# Completing a square for each off-diagonal term: 4 electrons in 4 orbitals of dimethyl sulfone with its C1–S and S–C3 bonds stretched to 3.70 Å

Dimethyl sulfone (C₂H₆O₂S, SMILES CS(C)(=O)=O, with its heavy atoms numbered from the left), with its C1–S and S–C3 bonds stretched from 1.81 to 3.70 Å. Bond lengths in Å: S–O4, S–O5 1.44. We keep 4 electrons in 4 localized RHF/6-31G orbitals, and freeze the other 46. Filled in the mean field: 1 = sp(S), 2 = σ(C1–S–C3). Empty: 3 = πx*(O4–S–O5), 4 = p(C1) − p(C3). Only the repulsion integrals that round to at least 40 millihartree in size are kept, and the mean field of the others is included in h.

H = Σ h_pq E_pq + ½ Σ (pq|rs) (E_pq E_rs − δ_qr E_ps), where E_pq = a†_p↑ a_q↑ + a†_p↓ a_q↓. It is defined by these rounded integrals, in units of 10 millihartree, with h_pq = h_qp and (pq|rs) = (qp|rs) = (rs|pq). Any others are zero.
h11 = −178, h22 = −94, h33 = −105, h44 = −84, h14 = 4, h23 = −15
(11|11) = 61, (11|22) = 21, (11|33) = 38, (11|44) = 17, (22|22) = 28, (22|33) = 19, (22|44) = 30, (33|33) = 39, (33|44) = 17, (44|44) = 36
(13|13) = 5, (24|24) = 19
(11|14) = −4, (11|23) = 8, (33|23) = 6, (44|23) = −5
(24|34) = −7

Proved bounds are rounded outwards, the gaps between them come from the printed numbers, and a number after “at most” is rounded up. Means, estimates and other approximate numbers below are rounded one at a time, so a list of them can miss its exact total in the last digit, and one that shows as zero may just be small. The bounds and gains that are used to compare choices come from unrounded coefficients, so a proof with rounded ones can differ from them. Choices that are combined are tuned again together, so their gains do not simply add.

The aim is to bound the lowest energy E with two up and two down electrons from below, by using the Cauchy–Schwarz inequality to trade every term that moves electrons for terms that only count them.

## A trial state

H is small enough to diagonalize numerically, so we use the ground state and its energy to choose a short trial state, allowing up to nine configurations and 30 determinants in all. For an upper bound, mix these configurations, where |2↑↓0⟩ means a†_1↑ a†_1↓ a†_2↑ a†_3↓ acting on the vacuum, and so on:
φ1 = |2200⟩
φ2 = |2002⟩
φ3 = |2↑↓0⟩ − |2↓↑0⟩
φ4 = |2020⟩
φ5 = |0220⟩
φ6 = |0022⟩
The determinant |2200⟩ has the energy −2·178 − 2·94 + 61 + 28 + 4·21 = −371. By the Slater–Condon rules, the lower triangle of ⟨φi|H + 371|φj⟩ is
φ1: 0
φ2: 19, 12
φ3: 2, −14, 18
φ4: 0, 0, 14, 47
φ5: 5, 0, 0, 0, 116
φ6: 0, 5, 0, 0, 19, 136
Take ψ = 50 φ1 − 41 φ2 − 14 φ3 + 3 φ4 − 2 φ5 + 2 φ6. Then ⟨ψ|H + 371|ψ⟩ = −74789 and ⟨ψ|ψ⟩ = 4590, so E ≤ −371 − 74789/4590 ≤ −387.29.

## The terms to pay for

Write a1 = a_1↑ and b1 = a_1↓, x1 = a1†a1 and y1 = b1†b1 for their occupations, x1′ = 1 − x1, and so on. Let D be the part of H that is diagonal in these occupations. The ground state can be taken even or odd under reversing all spins. Then a term and its mirror image have the same mean, so we add their coefficients, and we average over each determinant and its mirror image. Measured from −371, D has the values
|2200⟩ 0, |2↑0↓⟩ 4, |2↑↓0⟩ 9, |20↑↓⟩ 9, |2002⟩ 12, |↑↓↑↓⟩ 28, |↑2↓0⟩ 46, |2020⟩ 47, |↑20↓⟩ 49, |↑↓↓↑⟩ 52, |↑↑↓↓⟩ 52, |↑↓20⟩ 58, |↑02↓⟩ 60, |↑0↓2⟩ 62, |↑↓02⟩ 63, |0220⟩ 116, |02↑↓⟩ 118, |0↑2↓⟩ 124, |0↑↓2⟩ 134, |0022⟩ 136, |0202⟩ 161

The amplitude of a single hop can depend on the other occupations. Wherever the hop can act, we can rewrite it by using x + x′ = 1 and the fixed numbers of electrons: the x add up to 2 and the y add up to 2. We choose the form whose pieces will be cheapest, which usually means factors that are rarely 1 in ψ:
a3†a2: −30 + 16 x1 + 16 y1 + 12 y3 + 4 x4 − 10 y4 becomes −10 x1′ + 2 x1 − 16 y1′ + 12 y3 − 10 y4
a4†a1: 8 − 8 y1 becomes 8 y1′

The rest of H is then Σ t (X + X†), with these terms.

| term | X | t | 2t ⟨X⟩ in ψ |
| --- | --- | --- | --- |
| 1 | a1†b3†b1a3 | 5 | 0.00 |
| 2 | a2†b4†b2a4 | 19 | 0.00 |
| 3 | a3†b3†b1a1 | 5 | −0.40 |
| 4 | a3†b4†b2a4 | −14 | 0.00 |
| 5 | a4†b4†b2a2 | 19 | −17.00 |
| 6 | a4†b4†b2a3 | −14 | −3.50 |
| 7 | x1a3†a2 | 2 | −0.65 |
| 8 | x1′a3†a2 | −10 | 0.00 |
| 9 | y1′a3†a2 | −16 | 0.00 |
| 10 | y3a3†a2 | 12 | −0.22 |
| 11 | y4a3†a2 | −10 | 0.00 |
| 12 | y1′a4†a1 | 8 | 0.00 |

## Choosing how to factor each term

If X = ±A†B, and α and β are positive with αβ ≥ t², then
α A†A + β B†B + t (X + X†) = (αA ± tB)†(αA ± tB)/α + (β − t²/α) B†B ≥ 0.
So the term can be traded for −α A†A − β B†B, which is diagonal. In a state where these two have the means p and q, the best ratio is α/β = q/p, and the trade costs 2|t| √(pq). We want the factoring with the smallest pq, among those with at most two fermion operators in each factor. To estimate p and q, use ψ, adding 0.001 to the probability of every determinant, without normalizing again, so that none is free.

Term 2, a2†b4†b2a4:
(b4a2)†(b2a4): ⟨x2y4⟩ ≈ 0.009 and ⟨x4y2⟩ ≈ 0.009, which costs about 0.34
−(b2†a2)†(b4†a4): ⟨x2y2′⟩ ≈ 0.052 and ⟨x4y4′⟩ ≈ 0.009, which costs about 0.82
(a4†a2)†(b4†b2): ⟨x2x4′⟩ ≈ 0.6002 and ⟨y2y4′⟩ ≈ 0.6002, which costs about 22.81
(b2†b4)†(a2†a4): ⟨y2′y4⟩ ≈ 0.3791 and ⟨x2′x4⟩ ≈ 0.3791, which costs about 14.41
−(a4†b4)†(a2†b2): ⟨x4′y4⟩ ≈ 0.009 and ⟨x2′y2⟩ ≈ 0.052, which costs about 0.82
(a4†b2†)†(a2†b4†): ⟨x4′y2′⟩ ≈ 0.0537 and ⟨x2′y4′⟩ ≈ 0.0537, which costs about 2.04
Take (b4a2)†(b2a4).

Term 5, a4†b4†b2a2:
(b4a4)†(b2a2): ⟨x4y4⟩ ≈ 0.3761 and ⟨x2y2⟩ ≈ 0.5545, which costs about 17.35
−(b2†a4)†(b4†a2): ⟨x4y2′⟩ ≈ 0.3761 and ⟨x2y4′⟩ ≈ 0.5972, which costs about 18.01
(a2†a4)†(b4†b2): ⟨x2′x4⟩ ≈ 0.3791 and ⟨y2y4′⟩ ≈ 0.6002, which costs about 18.13
(b2†b4)†(a4†a2): ⟨y2′y4⟩ ≈ 0.3791 and ⟨x2x4′⟩ ≈ 0.6002, which costs about 18.13
−(a2†b4)†(a4†b2): ⟨x2′y4⟩ ≈ 0.3761 and ⟨x4′y2⟩ ≈ 0.5972, which costs about 18.01
(a2†b2†)†(a4†b4†): ⟨x2′y2′⟩ ≈ 0.378 and ⟨x4′y4′⟩ ≈ 0.642, which costs about 18.72
Take (b4a4)†(b2a2).

Term 6, a4†b4†b2a3:
(b4a4)†(b2a3): ⟨x4y4⟩ ≈ 0.3761 and ⟨x3y2⟩ ≈ 0.0526, which costs about 3.94
−(b2†a4)†(b4†a3): ⟨x4y2′⟩ ≈ 0.3761 and ⟨x3y4′⟩ ≈ 0.0545, which costs about 4.01
(a3†a4)†(b4†b2): ⟨x3′x4⟩ ≈ 0.3782 and ⟨y2y4′⟩ ≈ 0.6002, which costs about 13.34
(b2†b4)†(a4†a3): ⟨y2′y4⟩ ≈ 0.37910 and ⟨x3x4′⟩ ≈ 0.05753, which costs about 4.14
−(a3†b4)†(a4†b2): ⟨x3′y4⟩ ≈ 0.37523 and ⟨x4′y2⟩ ≈ 0.59724, which costs about 13.26
(a3†b2†)†(a4†b4†): ⟨x3′y2′⟩ ≈ 0.418 and ⟨x4′y4′⟩ ≈ 0.642, which costs about 14.50
Take (b4a4)†(b2a3).

Term 10, y3a3†a2:
(b3a3)†(b3a2): ⟨x3y3⟩ ≈ 0.0127 and ⟨x2y3⟩ ≈ 0.0526, which costs about 0.62
−(a2†b3)†(a3†b3): ⟨x2′y3⟩ ≈ 0.0118 and ⟨x3′y3⟩ ≈ 0.0517, which costs about 0.59
(y3)†(a3†a2): ⟨y3⟩ ≈ 0.0644 and ⟨x2x3′⟩ ≈ 0.5994, which costs about 4.72
(a2†a3)†(y3): ⟨x2′x3⟩ ≈ 0.058 and ⟨y3⟩ ≈ 0.064, which costs about 1.46
Take −(a2†b3)†(a3†b3).

## Balancing the squares

Factor the other terms by the same rule. The bound will be the lowest value of what is left of D, so no determinant may be lowered too far. Each proof is tuned with a small margin for rounding and a slight preference for small α and β, which can lower its bound a little. With the ratios that suit ψ, |0↑↓2⟩ would be left at about −43.9. Shifting the ratios numerically, to make the lowest value as high as possible, gives these.

| term | t | X | α A†A | β B†B | slack in ψ |
| --- | --- | --- | --- | --- | --- |
| 1 | 5 | (a3†b1†)†(a1†b3†) | 5 x3′y1′ | 5 x1′y3′ | 0.00 |
| 2 | 19 | (b4a2)†(b2a4) | 19 x2y4 | 19 x4y2 | 0.00 |
| 3 | 5 | (a1†b1†)†(a3†b3†) | 6.24 x1′y1′ | 4.01 x3′y3′ | 3.27 |
| 4 | −14 | (b4a3)†(b2a4) | 14 x3y4 | 14 x4y2 | 0.01 |
| 5 | 19 | (b4a4)†(b2a2) | 15.37 x4y4 | 23.5 x2y2 | 1.46 |
| 6 | −14 | (b4a4)†(b2a3) | 11.27 x4y4 | 17.4 x3y2 | 1.39 |
| 7 | 2 | (a3a1)†(a2a1) | 2 x1x3 | 2 x1x2 | 0.62 |
| 8 | −10 | −(a1†a2†)†(a1†a3†) | 11.3 x1′x2′ | 8.85 x1′x3′ | 0.01 |
| 9 | −16 | −(a2†b1†)†(a3†b1†) | 16 x2′y1′ | 16 x3′y1′ | 0.01 |
| 10 | 12 | −(a2†b3)†(a3†b3) | 12 x2′y3 | 12 x3′y3 | 0.33 |
| 11 | −10 | (b4a3)†(b4a2) | 10 x3y4 | 10 x2y4 | 0.01 |
| 12 | 8 | (b1†a4)†(b1†a1) | 8 x4y1′ | 8 x1y1′ | 0.01 |

What is left of D is
|2200⟩ −29.51, |2↑0↓⟩ −32.01, |2↑↓0⟩ −7.7, |20↑↓⟩ −16, |2002⟩ −18.65, |↑↓↑↓⟩ −16.125, |↑2↓0⟩ −10.2, |2020⟩ 33, |↑20↓⟩ −31.935, |↑↓↓↑⟩ −32, |↑↑↓↓⟩ −17.35, |↑↓20⟩ 30.3, |↑02↓⟩ 17.35, |↑0↓2⟩ −23.29, |↑↓02⟩ −32.075, |0220⟩ 68.86, |02↑↓⟩ 9.135, |0↑2↓⟩ 42.41, |0↑↓2⟩ 4.345, |0022⟩ 31.82, |0202⟩ −4.24
Its lowest value gives E ≥ −371 − 32.075 = −403.075. That is at most 15.79 below the upper bound. The slacks in the table account for 7.12, and determinants that are left above the lowest for 8.67.

## Looking for better squares

No ratios can do much better with these squares, because they can't rule out a mixture of determinants with about these probabilities, each including its mirror image, in which the terms lower the energy by as much as the squares allow:
|↑↓↓↑⟩ 1.000
These are rounded, and any under 0.000001 are left out, so they may not add up to exactly 1.

A new square can help only if it rules that mixture out.
- Another factoring can help only if its pq is smaller for the mixture.
- Putting 1 = a†a + aa† between A† and B, for any spin orbital, gives factors with one more fermion operator, which lower fewer determinants.
- A square of two products lets its term lower the energy, whatever its sign in ψ. If the term doesn't really lower the energy, add a third product that cancels the other two on ψ. Its cross terms change other terms' coefficients.

For each term, we scan all the other factorings, and all the ways to insert 1 just once in its present factoring, to find which cost least for the mixture. We also scan the terms' factors for a third product that cancels well. The candidates are the most promising few of each kind, judged by their costs and by the terms' signs in ψ.

With the best unrounded ratios, the squares so far give about −403.00. Here are the candidates that the scan picks, with costs from the unrounded probabilities, and each with the rise from that when all the ratios are balanced again (computed, not proved).
1. Insert x1 + x1′ in term 2, for (b4a2a1)†(b2a4a1) + (a1†b4a2)†(a1†b2a4). Its cost for the mixture goes from 19.00 to 0.00. Rise: 5.10.
2. Insert x1 + x1′ in term 4, for (b4a3a1)†(b2a4a1) + (a1†b4a3)†(a1†b2a4). Its cost for the mixture goes from 14.00 to 0.00. Rise: 6.50.
3. Factor some of term 9 as (b1†a3)†(b1†a2). Its cost for the mixture goes from 16.00 to 0.00. Rise: 8.11.
4. Insert x2 + x2′ in term 9, for −(x2′b1†)†(a3†b1†a2). Its cost for the mixture goes from 16.00 to 0.00. Rise: 8.04.
5. Factor some of term 10 as (b3a3)†(b3a2). Its cost for the mixture goes from 12.00 to 0.00. Rise: 8.76.
We add them in turn, largest rise first, and keep up to four that each gain more than 0.03 plus 6% of the gap to the upper bound, both alone and on top of those already kept. If together they close less than 15% of that gap, we keep none.
Take candidates 3 and 5, for a bound of about −393.23.

We scan again, and try five candidates, but none adds enough to keep. The best would raise the bound by about 0.86 (computed, not proved).

## The improved proof

| term | t | X | α A†A | β B†B | slack in ψ |
| --- | --- | --- | --- | --- | --- |
| 1 | 5 | (a3†b1†)†(a1†b3†) | 5 x3′y1′ | 5 x1′y3′ | 0.00 |
| 2 | 19 | (b4a2)†(b2a4) | 19 x2y4 | 19 x4y2 | 0.00 |
| 3 | 5 | (a1†b1†)†(a3†b3†) | 19.5 x1′y1′ | 1.29 x3′y3′ | 0.81 |
| 4 | −14 | (b4a3)†(b2a4) | 29.8 x3y4 | 6.58 x4y2 | 0.03 |
| 5 | 19 | (b4a4)†(b2a2) | 17.88 x4y4 | 20.2 x2y2 | 0.58 |
| 6 | −14 | (b4a4)†(b2a3) | 15.1 x4y4 | 12.99 x3y2 | 2.61 |
| 7 | 2 | (a3a1)†(a2a1) | 5.5 x1x3 | 0.73 x1x2 | 0.03 |
| 8 | −10 | −(a1†a2†)†(a1†a3†) | 15 x1′x2′ | 6.67 x1′x3′ | 0.01 |
| 9 | −3.8 | −(a2†b1†)†(a3†b1†) | 2.37 x2′y1′ | 6.1 x3′y1′ | 0.00 |
| 9 | −12.2 | (b1†a3)†(b1†a2) | 7.64 x3y1′ | 19.5 x2y1′ | 0.03 |
| 10 | 0.2 | −(a2†b3)†(a3†b3) | 0.33 x2′y3 | 0.13 x3′y3 | 0.00 |
| 10 | 11.8 | (b3a3)†(b3a2) | 19.4 x3y3 | 7.18 x2y3 | 0.17 |
| 11 | −10 | (b4a3)†(b4a2) | 21.3 x3y4 | 4.7 x2y4 | 0.02 |
| 12 | 8 | (b1†a4)†(b1†a1) | 9.39 x4y1′ | 6.82 x1y1′ | 0.01 |

What is left of D is
|2200⟩ −22.22, |2↑0↓⟩ −22.295, |2↑↓0⟩ −4.265, |20↑↓⟩ −19.53, |2002⟩ −22.27, |↑↓↑↓⟩ −22.2, |↑2↓0⟩ −5.925, |2020⟩ 21.77, |↑20↓⟩ −22.04, |↑↓↓↑⟩ −15.76, |↑↑↓↓⟩ −11.865, |↑↓20⟩ 17.185, |↑02↓⟩ −3.945, |↑0↓2⟩ −21.6, |↑↓02⟩ −16.585, |0220⟩ 9.59, |02↑↓⟩ −21.44, |0↑2↓⟩ −6.11, |0↑↓2⟩ −21.85, |0022⟩ −21.71, |0202⟩ −13.91
Its lowest value gives E ≥ −371 − 22.295 = −393.295. That is at most 6.01 below the upper bound. The slacks in the table account for 4.30, and determinants that are left above the lowest for 1.70. Rounding accounts for the remaining 0.01.

## Result

So, rounding outwards, −393.30 ≤ E ≤ −387.29 is proved for this Hamiltonian. The window is 6.01 wide (about 60 millihartree), against the 16.29 by which the upper bound lies below the lowest determinant. Diagonalizing in floating point gives E ≈ −387.30, which isn't part of the proof.

# The same method for the π electrons of dimethylformamide with its C4–O bond stretched to 1.35 Å

Dimethylformamide (C₃H₇NO, SMILES CN(C)C=O, with its heavy atoms numbered from the left), with its C4–O bond stretched from 1.21 to 1.35 Å. Bond lengths in Å: N–C4 1.34. We keep 4 electrons in 3 localized RHF/6-31G orbitals, and freeze the other 36. Filled in the mean field: 1 = π(N–C4), 2 = π(C4–O). Empty: 3 = π*(N–C4–O). Only the repulsion integrals that round to at least 30 millihartree in size are kept, and the mean field of the others is included in h.

H = Σ h_pq E_pq + ½ Σ (pq|rs) (E_pq E_rs − δ_qr E_ps), where E_pq = a†_p↑ a_q↑ + a†_p↓ a_q↓. It is defined by these rounded integrals, in units of 10 millihartree, with h_pq = h_qp and (pq|rs) = (qp|rs) = (rs|pq). Any others are zero.
h11 = −160, h22 = −157, h33 = −126, h12 = −8
(11|11) = 58, (11|22) = 26, (11|33) = 40, (22|22) = 61, (22|33) = 44, (33|33) = 51
(13|13) = 9, (23|23) = 12
(11|13) = 10, (11|23) = −6, (22|13) = −6, (22|23) = 12, (33|13) = −5, (33|23) = −3
(12|23) = −3

The aim is to bound the lowest energy E with two up and two down electrons from below, by using the Cauchy–Schwarz inequality to trade every term that moves electrons for terms that only count them.

## A trial state

H is small enough to diagonalize numerically, so we use the ground state and its energy to choose a short trial state, allowing up to nine configurations and 30 determinants in all. For an upper bound, mix these configurations, where |2↑↓⟩ means a†_1↑ a†_1↓ a†_2↑ a†_3↓ acting on the vacuum, and so on:
φ1 = |220⟩
φ2 = |202⟩
φ3 = |022⟩
φ4 = |2↑↓⟩ − |2↓↑⟩
φ5 = |↑↓2⟩ − |↓↑2⟩
φ6 = |↑2↓⟩ − |↓2↑⟩
The determinant |220⟩ has the energy −2·160 − 2·157 + 58 + 61 + 4·26 = −411. By the Slater–Condon rules, the lower triangle of ⟨φi|H + 411|φj⟩ is
φ1: 0
φ2: 12, 90
φ3: 9, 0, 109
φ4: 0, −30, 0, 90
φ5: 0, −16, −16, −10, 132
φ6: 2, 6, −28, 16, −6, 98
Take ψ = 100 φ1 − 15 φ2 − 9 φ3 − 4 φ4 − 3 φ5 − 3 φ6. Then ⟨ψ|H + 411|ψ⟩ = −27651 and ⟨ψ|ψ⟩ = 10374, so E ≤ −411 − 27651/10374 ≤ −413.66.

## The terms to pay for

The ground state can be taken even or odd under reversing all spins. Then a term and its mirror image have the same mean, so we add their coefficients, and we average over each determinant and its mirror image. Measured from −411, D has the values
|220⟩ 0, |2↑↓⟩ 33, |↑2↓⟩ 40, |↑↓2⟩ 66, |202⟩ 90, |022⟩ 109

The amplitude of a single hop can depend on the other occupations. Wherever the hop can act, we can rewrite it by using x + x′ = 1 and the fixed numbers of electrons: the x′ add up to 1 and the y′ add up to 1. We choose the form whose pieces will be cheapest, which usually means factors that are rarely 1 in ψ:
a2†a1: −16 becomes −16 y1′ − 16 y2′ − 16 y3′
a3†a1: 20 y1 − 6 x2 − 12 y2 − 10 y3 becomes −28 y1′ + 4 y2′ + 2 y3′
a3†a2: −12 x1 − 12 y1 + 24 y2 − 6 y3 becomes 6 y1′ − 30 y2′

The rest of H is then Σ t (X + X†), with these terms.

| term | X | t | 2t ⟨X⟩ in ψ |
| --- | --- | --- | --- |
| 1 | a1†b3†b2a2 | −6 | 0.05 |
| 2 | a1†b3†b1a3 | 9 | 0.02 |
| 3 | a2†b3†b2a1 | −6 | −0.01 |
| 4 | a2†b3†b2a3 | 12 | 0.04 |
| 5 | a3†b3†b1a1 | 9 | −1.56 |
| 6 | a3†b3†b2a2 | 12 | −3.47 |
| 7 | y1′a2†a1 | −16 | −0.08 |
| 8 | y2′a2†a1 | −16 | −0.14 |
| 9 | y3′a2†a1 | −16 | 0.04 |
| 10 | y1′a3†a1 | −28 | −0.15 |
| 11 | y2′a3†a1 | 4 | −0.01 |
| 12 | y3′a3†a1 | 2 | −0.12 |
| 13 | y1′a3†a2 | 6 | −0.01 |
| 14 | y2′a3†a2 | −30 | −0.35 |

## Choosing how to factor each term

Term 1, a1†b3†b2a2:
(b3a1)†(b2a2): ⟨x1y3⟩ ≈ 0.029 and ⟨x2y2⟩ ≈ 0.977, which costs about 2.02
−(b2†a1)†(b3†a2): ⟨x1y2′⟩ ≈ 0.025 and ⟨x2y3′⟩ ≈ 0.967, which costs about 1.87
(a2†a1)†(b3†b2): ⟨x1x2′⟩ ≈ 0.027 and ⟨y2y3′⟩ ≈ 0.969, which costs about 1.94
(b2†b3)†(a1†a2): ⟨y2′y3⟩ ≈ 0.027 and ⟨x1′x2⟩ ≈ 0.013, which costs about 0.22
−(a2†b3)†(a1†b2): ⟨x2′y3⟩ ≈ 0.0246 and ⟨x1′y2⟩ ≈ 0.0107, which costs about 0.19
(a2†b2†)†(a1†b3†): ⟨x2′y2′⟩ ≈ 0.023 and ⟨x1′y3′⟩ ≈ 0.002, which costs about 0.08
Take (a2†b2†)†(a1†b3†).

Term 4, a2†b3†b2a3:
(b3a2)†(b2a3): ⟨x2y3⟩ ≈ 0.015 and ⟨x3y2⟩ ≈ 0.015, which costs about 0.36
−(b2†a2)†(b3†a3): ⟨x2y2′⟩ ≈ 0.0044 and ⟨x3y3′⟩ ≈ 0.0044, which costs about 0.11
(a3†a2)†(b3†b2): ⟨x2x3′⟩ ≈ 0.969 and ⟨y2y3′⟩ ≈ 0.969, which costs about 23.26
(b2†b3)†(a2†a3): ⟨y2′y3⟩ ≈ 0.027 and ⟨x2′x3⟩ ≈ 0.027, which costs about 0.65
−(a3†b3)†(a2†b2): ⟨x3′y3⟩ ≈ 0.0044 and ⟨x2′y2⟩ ≈ 0.0044, which costs about 0.11
(a3†b2†)†(a2†b3†): ⟨x3′y2′⟩ ≈ 0.0025 and ⟨x2′y3′⟩ ≈ 0.0025, which costs about 0.06
Take (a3†b2†)†(a2†b3†).

Term 5, a3†b3†b1a1:
(b3a3)†(b1a1): ⟨x3y3⟩ ≈ 0.03523 and ⟨x1y1⟩ ≈ 0.99272, which costs about 3.37
−(b1†a3)†(b3†a1): ⟨x3y1′⟩ ≈ 0.0107 and ⟨x1y3′⟩ ≈ 0.9675, which costs about 1.83
(a1†a3)†(b3†b1): ⟨x1′x3⟩ ≈ 0.0125 and ⟨y1y3′⟩ ≈ 0.9694, which costs about 1.98
(b1†b3)†(a3†a1): ⟨y1′y3⟩ ≈ 0.0125 and ⟨x1x3′⟩ ≈ 0.9694, which costs about 1.98
−(a1†b3)†(a3†b1): ⟨x1′y3⟩ ≈ 0.0107 and ⟨x3′y1⟩ ≈ 0.9675, which costs about 1.83
(a1†b1†)†(a3†b3†): ⟨x1′y1′⟩ ≈ 0.0088 and ⟨x3′y3′⟩ ≈ 0.9649, which costs about 1.66
Take (a1†b1†)†(a3†b3†).

Term 6, a3†b3†b2a2:
(b3a3)†(b2a2): ⟨x3y3⟩ ≈ 0.0352 and ⟨x2y2⟩ ≈ 0.9775, which costs about 4.45
−(b2†a3)†(b3†a2): ⟨x3y2′⟩ ≈ 0.0246 and ⟨x2y3′⟩ ≈ 0.9668, which costs about 3.70
(a2†a3)†(b3†b2): ⟨x2′x3⟩ ≈ 0.0271 and ⟨y2y3′⟩ ≈ 0.9694, which costs about 3.89
(b2†b3)†(a3†a2): ⟨y2′y3⟩ ≈ 0.0271 and ⟨x2x3′⟩ ≈ 0.9694, which costs about 3.89
−(a2†b3)†(a3†b2): ⟨x2′y3⟩ ≈ 0.0246 and ⟨x3′y2⟩ ≈ 0.9668, which costs about 3.70
(a2†b2†)†(a3†b3†): ⟨x2′y2′⟩ ≈ 0.0227 and ⟨x3′y3′⟩ ≈ 0.9649, which costs about 3.55
Take (a2†b2†)†(a3†b3†).

Term 9, y3′a2†a1:
(b3†a2)†(b3†a1): ⟨x2y3′⟩ ≈ 0.9668 and ⟨x1y3′⟩ ≈ 0.9675, which costs about 30.95
−(a1†b3†)†(a2†b3†): ⟨x1′y3′⟩ ≈ 0.0019 and ⟨x2′y3′⟩ ≈ 0.0025, which costs about 0.07
(y3′)†(a2†a1): ⟨y3′⟩ ≈ 0.9694 and ⟨x1x2′⟩ ≈ 0.0271, which costs about 5.19
(a1†a2)†(y3′): ⟨x1′x2⟩ ≈ 0.01254 and ⟨y3′⟩ ≈ 0.96936, which costs about 3.53
Take −(a1†b3†)†(a2†b3†).

## Balancing the squares

Factor the other terms by the same rule. With the ratios that suit ψ, |↑2↓⟩ would be left at about −44.9. Shifting the ratios numerically, to make the lowest value as high as possible, gives these.

| term | t | X | α A†A | β B†B | slack in ψ |
| --- | --- | --- | --- | --- | --- |
| 1 | −6 | (a2†b2†)†(a1†b3†) | 4.19 x2′y2′ | 8.6 x1′y3′ | 0.15 |
| 2 | 9 | (a3†b1†)†(a1†b3†) | 9 x3′y1′ | 9 x1′y3′ | 0.03 |
| 3 | −6 | (a1†b2†)†(a2†b3†) | 19.1 x1′y2′ | 1.89 x2′y3′ | 0.01 |
| 4 | 12 | (a3†b2†)†(a2†b3†) | 12 x3′y2′ | 12 x2′y3′ | 0.07 |
| 5 | 9 | (a1†b1†)†(a3†b3†) | 72.7 x1′y1′ | 1.12 x3′y3′ | 0.09 |
| 6 | 12 | (a2†b2†)†(a3†b3†) | 58.3 x2′y2′ | 2.47 x3′y3′ | 0.18 |
| 7 | −16 | −(a1†b1†)†(a2†b1†) | 7.4 x1′y1′ | 34.6 x2′y1′ | 0.00 |
| 8 | −16 | −(a1†b2†)†(a2†b2†) | 57.6 x1′y2′ | 4.45 x2′y2′ | 0.01 |
| 9 | −16 | −(a1†b3†)†(a2†b3†) | 20.3 x1′y3′ | 12.62 x2′y3′ | 0.07 |
| 10 | −28 | −(a1†b1†)†(a3†b1†) | 32.4 x1′y1′ | 24.2 x3′y1′ | 0.13 |
| 11 | 4 | −(a1†b2†)†(a3†b2†) | 12.7 x1′y2′ | 1.26 x3′y2′ | 0.00 |
| 12 | 2 | −(a1†b3†)†(a3†b3†) | 13 x1′y3′ | 0.31 x3′y3′ | 0.19 |
| 13 | 6 | −(a2†b1†)†(a3†b1†) | 15 x2′y1′ | 2.4 x3′y1′ | 0.00 |
| 14 | −30 | −(a2†b2†)†(a3†b2†) | 26.63 x2′y2′ | 33.8 x3′y2′ | 0.28 |

What is left of D is
|220⟩ −3.9, |2↑↓⟩ −3.785, |↑2↓⟩ −3.25, |↑↓2⟩ −3.5, |202⟩ −3.57, |022⟩ −3.5
Its lowest value gives E ≥ −411 − 3.9 = −414.9. That is at most 1.24 below the upper bound. The slacks in the table account for 1.21, and determinants that are left above the lowest for 0.01. Rounding accounts for the remaining 0.02.

## Looking for better squares

No ratios can do much better with these squares, because they can't rule out a mixture of determinants with about these probabilities, each including its mirror image, in which the terms lower the energy by as much as the squares allow:
|220⟩ 0.856, |2↑↓⟩ 0.056, |↑2↓⟩ 0.035, |↑↓2⟩ 0.0055, |202⟩ 0.036, |022⟩ 0.013
These are rounded, and any under 0.000001 are left out, so they may not add up to exactly 1.

With the best unrounded ratios, the squares so far give about −414.84. Here are the candidates that the scan picks, with costs from the unrounded probabilities, and each with the rise from that when all the ratios are balanced again (computed, not proved).
1. Factor some of term 1 as −(a2†b3)†(a1†b2). Its cost for the mixture goes from 0.30 to 0.41. Rise: 0.00.
2. Square a3†b2† + a2†b3† − 2.7 a1†b2† for term 4. That term's full cost for the mixture is 0.67, and it contributes 0.04 in ψ. Rise: 0.10.
3. Square a1†b3† + a2†b3† − 2.3 a1†b2† for term 9. That term's full cost for the mixture is 0.70, and it contributes 0.04 in ψ. Rise: 0.13.
4. Factor some of term 10 as (b1†a3)†(b1†a1). Its cost for the mixture goes from 0.84 to 0.99. Rise: 0.00.
5. Square a2†b2† + a3†b2† + 2.8 a2†b3† for term 14. That term's full cost for the mixture is 1.89, and it contributes −0.35 in ψ. Rise: 0.41.
Take candidates 3 and 5, for a bound of about −414.33.

What can't be ruled out now is a mixture of determinants with about these probabilities, each including its mirror image, in which the terms lower the energy by as much as the squares allow:
|220⟩ 0.903, |2↑↓⟩ 0.030, |↑2↓⟩ 0.026, |↑↓2⟩ 0.0030, |202⟩ 0.026, |022⟩ 0.012
These are rounded, and any under 0.000001 are left out, so they may not add up to exactly 1.

With the best unrounded ratios, the squares so far give about −414.33. Here are the candidates that the scan picks, with costs from the unrounded probabilities, and each with the rise from that when all the ratios are balanced again (computed, not proved).
1. Square a3†b1† + a1†b3† + 0.67 a1†b1† for term 2. That term's full cost for the mixture is 0.24, and it contributes 0.02 in ψ. Rise: 0.22.
2. Square a3†b2† + a2†b3† − 2.7 a1†b2† for term 4. That term's full cost for the mixture is 0.35, and it contributes 0.04 in ψ. Rise: 0.00.
3. Factor some of term 10 as (b1†a3)†(b1†a1). Its cost for the mixture goes from 0.71 to 0.79. Rise: 0.00.
4. Square a1†b1† + a3†b1† + 2 a1†b3† for term 10. That term's full cost for the mixture is 0.71, and it contributes −0.15 in ψ. Rise: 0.20.
5. Factor some of term 14 as (b2†a3)†(b2†a2). Its cost for the mixture goes from 1.18 to 1.27. Rise: 0.00.
Take candidate 1, for a bound of about −414.11.

We allow only two rounds, so we stop here.

## The improved proof

With |A|² = A†A, subtract
4.3|a2†b2† + a3†b2† + 2.8 a2†b3†|², which takes 4.3 x2′y2′ + 4.3 x3′y2′ + 33.712 x2′y3′ from D
2.6|a1†b3† + a2†b3† − 2.3 a1†b2†|², which takes 2.6 x1′y3′ + 2.6 x2′y3′ + 13.754 x1′y2′ from D
9|a3†b1† + a1†b3† + 0.67 a1†b1†|², which takes 9 x3′y1′ + 9 x1′y3′ + 4.0401 x1′y1′ from D
That leaves t = 0 for term 2, t = −0.02 for term 3, t = −0.04 for term 4, t = −13.4 for term 9, t = −15.94 for term 10, t = 0.02 for term 13 and t = −13.66 for term 14.

| term | t | X | α A†A | β B†B | slack in ψ |
| --- | --- | --- | --- | --- | --- |
| 1 | −6 | (a2†b2†)†(a1†b3†) | 3.43 x2′y2′ | 10.5 x1′y3′ | 0.14 |
| 3 | −0.02 | (a1†b2†)†(a2†b3†) | 0.06 x1′y2′ | 0.01 x2′y3′ | 0.00 |
| 4 | −0.04 | (a3†b2†)†(a2†b3†) | 0.04 x3′y2′ | 0.04 x2′y3′ | 0.00 |
| 5 | 9 | (a1†b1†)†(a3†b3†) | 87 x1′y1′ | 0.94 x3′y3′ | 0.02 |
| 6 | 12 | (a2†b2†)†(a3†b3†) | 71.7 x2′y2′ | 2.01 x3′y3′ | 0.02 |
| 7 | −16 | −(a1†b1†)†(a2†b1†) | 6.01 x1′y1′ | 42.6 x2′y1′ | 0.00 |
| 8 | −16 | −(a1†b2†)†(a2†b2†) | 69 x1′y2′ | 3.72 x2′y2′ | 0.00 |
| 9 | −13.4 | −(a1†b3†)†(a2†b3†) | 16.6 x1′y3′ | 10.82 x2′y3′ | 0.06 |
| 10 | −15.94 | −(a1†b1†)†(a3†b1†) | 14.78 x1′y1′ | 17.2 x3′y1′ | 0.05 |
| 11 | 4 | −(a1†b2†)†(a3†b2†) | 12.2 x1′y2′ | 1.32 x3′y2′ | 0.00 |
| 12 | 2 | −(a1†b3†)†(a3†b3†) | 20 x1′y3′ | 0.2 x3′y3′ | 0.09 |
| 13 | 0.02 | −(a2†b1†)†(a3†b1†) | 0.04 x2′y1′ | 0.01 x3′y1′ | 0.00 |
| 14 | −13.66 | −(a2†b2†)†(a3†b2†) | 9.72 x2′y2′ | 19.2 x3′y2′ | 0.08 |

What is left of D is
|220⟩ −3.15, |2↑↓⟩ −3.021, |↑2↓⟩ −2.455, |↑↓2⟩ −2.827, |202⟩ −2.87, |022⟩ −2.8301
Its lowest value gives E ≥ −411 − 3.15 = −414.15. That is at most 0.49 below the upper bound. The slacks in the table account for 0.46, the squares of three products for 0.00, and determinants that are left above the lowest for 0.01. Rounding accounts for the remaining 0.02.

## Result

So −414.15 ≤ E ≤ −413.66 is proved for this Hamiltonian. The window is 0.49 wide (about 4.9 millihartree), against the 2.66 by which the upper bound lies below the lowest determinant. Diagonalizing in floating point gives E ≈ −413.67, which isn't part of the proof.